A one-dimensional complex A₆B with contact forces

The real line holds six bosons A of mass 1 and charge −1 and one particle B of mass 4 and charge 6. H = Σpᵢ²/2mᵢ + Σgᵢⱼδ(xᵢ − xⱼ) over 21 pairs (ħ = 1), with the charges' products g(AA) = 1 and g(AB) = −6. Is A₆B stable, and where is the bottom E of its spectrum?

Decimal bounds, including those on the margin of stability, are rounded outwards (lower ones down, upper ones up). Percentages come from the printed bounds.

A pair of reduced mass μ has the cusp exp(−κ|x|), with κ = −μg: κ(AA) = −1 × 1/2 = −1/2 and κ(AB) = 6 × 4/5 = 24/5. So AB is bound at −½ × 24/5 × 6 = −72/5.

Hall–Post: the internal kinetic energy is the sum of the pairs' relative ones with weights (mᵢ + mⱼ)/10, and each weight divides that pair's energy. Dropping the AA repulsion leaves E ≥ −6 × (72/5)/(1/2) = −864/5 = −172.8000.

Barta: E is at least the least Hψ/ψ of any positive ψ. The product ψ of the 21 cusps cancels every δ, and decays in each gap at the rate a = Σκ of the pairs spanning it. With vᵢ = −∂ᵢ ln ψ/mᵢ, the four orderings up to reflection have
ordering | a | v | Hψ/ψ = −Σ½mv² | probability, rounded to sum to 1
AAAAAAB | 23/10, 28/5, 99/10, 76/5, 43/2, 144/5 | −23/10, −33/10, −43/10, −53/10, −63/10, −73/10, 36/5 | −529/200 − 1089/200 − 1849/200 − 2809/200 − 3969/200 − 5329/200 − 2592/25 = −3631/20 | 0.0101
AAAAABA | 23/10, 28/5, 99/10, 76/5, 43/2, 23/10 | −23/10, −33/10, −43/10, −53/10, −63/10, 24/5, 23/10 | −529/200 − 1089/200 − 1849/200 − 2809/200 − 3969/200 − 1152/25 − 529/200 = −1999/20 | 0.1271
AAAABAA | 23/10, 28/5, 99/10, 76/5, 28/5, 23/10 | −23/10, −33/10, −43/10, −53/10, 12/5, 33/10, 23/10 | −529/200 − 1089/200 − 1849/200 − 2809/200 − 288/25 − 1089/200 − 529/200 = −5099/100 | 0.4881
AAABAAA | 23/10, 28/5, 99/10, 99/10, 28/5, 23/10 | −23/10, −33/10, −43/10, 0, 43/10, 33/10, 23/10 | −529/200 − 1089/200 − 1849/200 − 1849/200 − 1089/200 − 529/200 = −3467/100 | 0.3747
The least value, in AAAAAAB, proves E ≥ −3631/20 = −181.5500. The probabilities go as 1/Πa, halved for AAABAAA with no separate mirror image, and averaging with their unrounded values gives E ≤ −95413/1820 ≤ −52.4247.

The v need not be a gradient. Squaring ∂ᵢ + mᵢvᵢ proves E ≥ −max Σ½mv² whenever the separation speeds of two neighbours, before and after their exchange, add up to at least −2g: −2 for AA and 12 for AB. The optimum rounds to this, with v reversed and negated in mirror images.
ordering | v | Σ½mv²
AAAAAAB | −0.11, −1.11, −2.11, −3.11, −4.11, −5.11, 3.92 | 59.9191
AAAAABA | −1.21, −2.21, −3.21, −4.21, −5.21, 2.61, 5.58 | 59.95265
AAAABAA | −2.3, −3.3, −4.3, −5.3, 1.31, 5.49, 4.49 | 59.9623
AAABAAA | −3.39, −4.39, −5.39, 0, 5.39, 4.39, 3.39 | 59.8163
In AAAABAA, for instance, AA has 2 × (−1) = −2, AB has 6.61 + 5.39 = 12 with AAABAAA and BA has 4.18 + 7.82 = 12 with AAAAABA. Hence E ≥ −59.9623.

For an upper bound, let the rate in a gap depend freely on the two groups that it separates: a = 3.2 for A–A₅B, 23.3 for B–A₆, 7.1 for A₂–A₄B, 19.5 for AB–A₅, 11.3 for A₃–A₃B and 15.5 for A₂B–A₄.
ordering | probability | v | Σ½mv² | contacts Σga
AAAAAAB | 0.0238 | −3.2, −3.9, −4.2, −4.2, −4, −3.8, 5.825 | 113.4 | 3.2 + 7.1 + 11.3 + 15.5 + 19.5 − 139.8 = −83.2
AAAAABA | 0.1734 | −3.2, −3.9, −4.2, −4.2, −4, 4.075, 3.2 | 76.70 | 3.2 + 7.1 + 11.3 + 15.5 − 117 − 19.2 = −99.1
AAAABAA | 0.4762 | −3.2, −3.9, −4.2, −4.2, 2.1, 3.9, 3.2 | 51.91 | 3.2 + 7.1 + 11.3 − 93 − 42.6 + 3.2 = −110.8
AAABAAA | 0.3266 | −3.2, −3.9, −4.2, 0, 4.2, 3.9, 3.2 | 43.09 | 3.2 + 7.1 − 67.8 − 67.8 + 7.1 + 3.2 = −115
The unrounded entries give E ≤ −54.6935, and sums of 3, 8 and 24 such functions, which lack in–out correlation between identical particles, give −54.7908, −54.9382 and −55.0461 (0.89 s).

Against E ≤ −55.0461, relative gaps are 214% for Hall–Post, 230% for Barta and 8.9% for the unrounded v, whose bound is −59.9211 (10 ms). Dropping the AA repulsion lowers that to −89.769. Uncertified, the optimum's multipliers (and the trial state) give probability 0.413 (0.475) to AAAABAA, 0.238 (0.318) to AAABAAA and 0.257 (0.181) to AAAAABA, the trial state's three likeliest orderings, while ⟨δ⟩ is 1.48 (1.74) for AA and 3.95 (3.78) for AB.

The same bound on the fragments gives thresholds of at least −53.8269 for A + A₅B, at least −46.4106 for A₂ + A₄B, at least −37.4788 for A₃ + A₃B, at least −26.8577 for A₂B + A₄, −72/5 for AB + A₅ and 0 for B + A₆. So A₆B is stable, by at least 1.2192, or about 2.2% of |E|.